The order of the low levels of BeHeH⁵⁺ (line, R = 2 bohr)

Two electrons move in the continuum around fixed nuclei: He, Be and H lie on a line in that order, with spacing R, where R = 2. In atomic units Ĥ = h₁ + h₂ + 1/r₁₂, with h = −∇²/2 − 2/r_He − 4/r_Be − 1/r_H. Energies omit the nuclear repulsion, 4/2 + 8/2 + 2/4 = 6.5. The point group is C∞v, of whose rotations about the z axis only multiples of 45° are used to sort the states. Levels are numbered 1¹Σ⁺, 2¹Σ⁺, … in each sector. How much of their order can be proved?

Bounds are rounded outwards (lower ones down, upper ones up). Gaps come from the printed numbers.

The states of h below −1.51 are counted by the eigenvalues above 1 of its Birman–Schwinger kernel. Expanding that in 1518 Sturmians, with a bound on the rest, shows that eigenvalue number 19 is at most 0.964, so there are only 18: 8×σ + 4×π + δ. Gaussian orbitals |i⟩ approximate those, and 6×σ + 3×π + δ more allow for correlation. Bounds on their residuals prove h ≥ Σ eᵢ|i⟩⟨i| − 1.51(1 − P), where P projects on all 32. These are the main ones used below, with their radius about the centre of charge, their mean inverse distance from each kind of centre (which shows where they sit) and their e:

orbital | √⟨r²⟩ | ⟨1/r_He⟩ | ⟨1/r_Be⟩ | ⟨1/r_H⟩ | e
1σ | 0.516 | 0.50 | 4.00 | 0.50 | −9.508
2σ | 1.63 | 1.77 | 0.66 | 0.28 | −4.407
3σ | 1.67 | 0.40 | 0.97 | 0.86 | −3.472
1π | 1.30 | 0.49 | 1.04 | 0.45 | −3.391
4σ | 1.5 | 1.03 | 0.99 | 0.35 | −3.165
5σ | 2.3 | 0.37 | 0.63 | 1.01 | −2.356
2π | 2.1 | 0.64 | 0.56 | 0.36 | −2.304

Without repulsion a configuration has its bare energy, the sum of its e. A state with an electron outside P is only known to lie above −9.508 − 1.51 = −11.018, a ceiling on every bound from these orbitals. Bazley's projection restores part of the repulsion: by Cauchy–Schwarz, 1/r₁₂ is at least the operator that is (Q r₁₂ Q)⁻¹ on a set Q of configurations and 0 elsewhere, so that replacement lowers every level. Here Q holds all 1024 products, and the true Ĥ in the same space gives upper bounds (19 s). Each gap is relative to the level's distance below the one-electron ion at −9.501.

level | leading configuration (uncertified) | its bare energy | lower | upper | gap
1¹Σ⁺ | (1σ)² 98% | −9.508 − 9.508 = −19.016 | −16.876 | −16.645 | 3.2%
1³Σ⁺ | 1σ 2σ 98% | −9.508 − 4.407 = −13.915 | −13.330 | −13.316 | 0.37%
2¹Σ⁺ | 1σ 2σ 96% | −9.508 − 4.407 = −13.915 | −13.312 | −13.292 | 0.53%
2³Σ⁺ | 1σ 3σ 94% | −9.508 − 3.472 = −12.980 | −12.221 | −12.201 | 0.74%
3¹Σ⁺ | 1σ 3σ 91% | −9.508 − 3.472 = −12.980 | −12.154 | −12.114 | 1.5%
1³Π | 1σ 1π 95% | −9.508 − 3.391 = −12.899 | −12.041 | −12.019 | 0.87%
1¹Π | 1σ 1π 91% | −9.508 − 3.391 = −12.899 | −11.974 | −11.938 | 1.5%
3³Σ⁺ | 1σ 4σ 94% | −9.508 − 3.165 = −12.673 | −11.925 | −11.897 | 1.2%
4¹Σ⁺ | 1σ 4σ 90% | −9.508 − 3.165 = −12.673 | −11.826 | −11.764 | 2.7%
4³Σ⁺ | 1σ 5σ 89% | −9.508 − 2.356 = −11.864 | −11.309 | −11.270 | 2.2%
2³Π | 1σ 2π 97% | −9.508 − 2.304 = −11.812 | −11.294 | −11.258 | 2.0%
2¹Π | 1σ 2π 95% | −9.508 − 2.304 = −11.812 | −11.286 | −11.245 | 2.4%
5¹Σ⁺ | 1σ 5σ 80% | −9.508 − 2.356 = −11.864 | −11.284 | −11.235 | 2.8%

The same calculation puts every other level at −11.071 or above, so exactly 5·1 + 2·2 + 4·3 + 2·6 = 33 states lie lower, counting each level's spin and spatial degeneracy. The proved order is 1¹Σ⁺ < 1³Σ⁺ < 2¹Σ⁺ < 2³Σ⁺ < 3¹Σ⁺ < 1³Π < 1¹Π < 3³Σ⁺ < 4¹Σ⁺ < {4³Σ⁺, 2³Π, 2¹Π, 5¹Σ⁺}, with overlapping enclosures in braces.

Separate Temple–Lehmann bounds with correlated Gaussians narrow 1¹Σ⁺ to [−16.6586976, −16.6586786], 1³Σ⁺ to [−13.3172657, −13.3171791], 2¹Σ⁺ to [−13.29408, −13.29386] and 1³Π to [−12.023684, −12.022943].

Where one configuration makes up at least half of both a triplet and a singlet of the same symmetry, the best of these enclosures test Hund's rule. The means are those of the pure configuration in each spin:

configuration | levels | ⟨r₁₂⟩ | ⟨1/r₁₂⟩ | singlet − triplet | lower level
1σ 2σ | 1³Σ⁺, 2¹Σ⁺ | 1.83, 1.82 | 0.618, 0.662 | [0.0230991, 0.0234057] | triplet
1σ 3σ | 2³Σ⁺, 3¹Σ⁺ | 1.46, 1.41 | 0.827, 0.968 | [0.047, 0.107] | triplet
1σ 1π | 1³Π, 1¹Π | 1.29, 1.22 | 0.935, 1.08 | [0.048943, 0.085684] | triplet
1σ 4σ | 3³Σ⁺, 4¹Σ⁺ | 1.60, 1.56 | 0.780, 0.950 | [0.071, 0.161] | triplet
1σ 5σ | 4³Σ⁺, 5¹Σ⁺ | 2.10, 2.08 | 0.590, 0.636 | [−0.014, 0.074] | undecided
1σ 2π | 2³Π, 2¹Π | 2.11, 2.11 | 0.552, 0.567 | [−0.028, 0.049] | undecided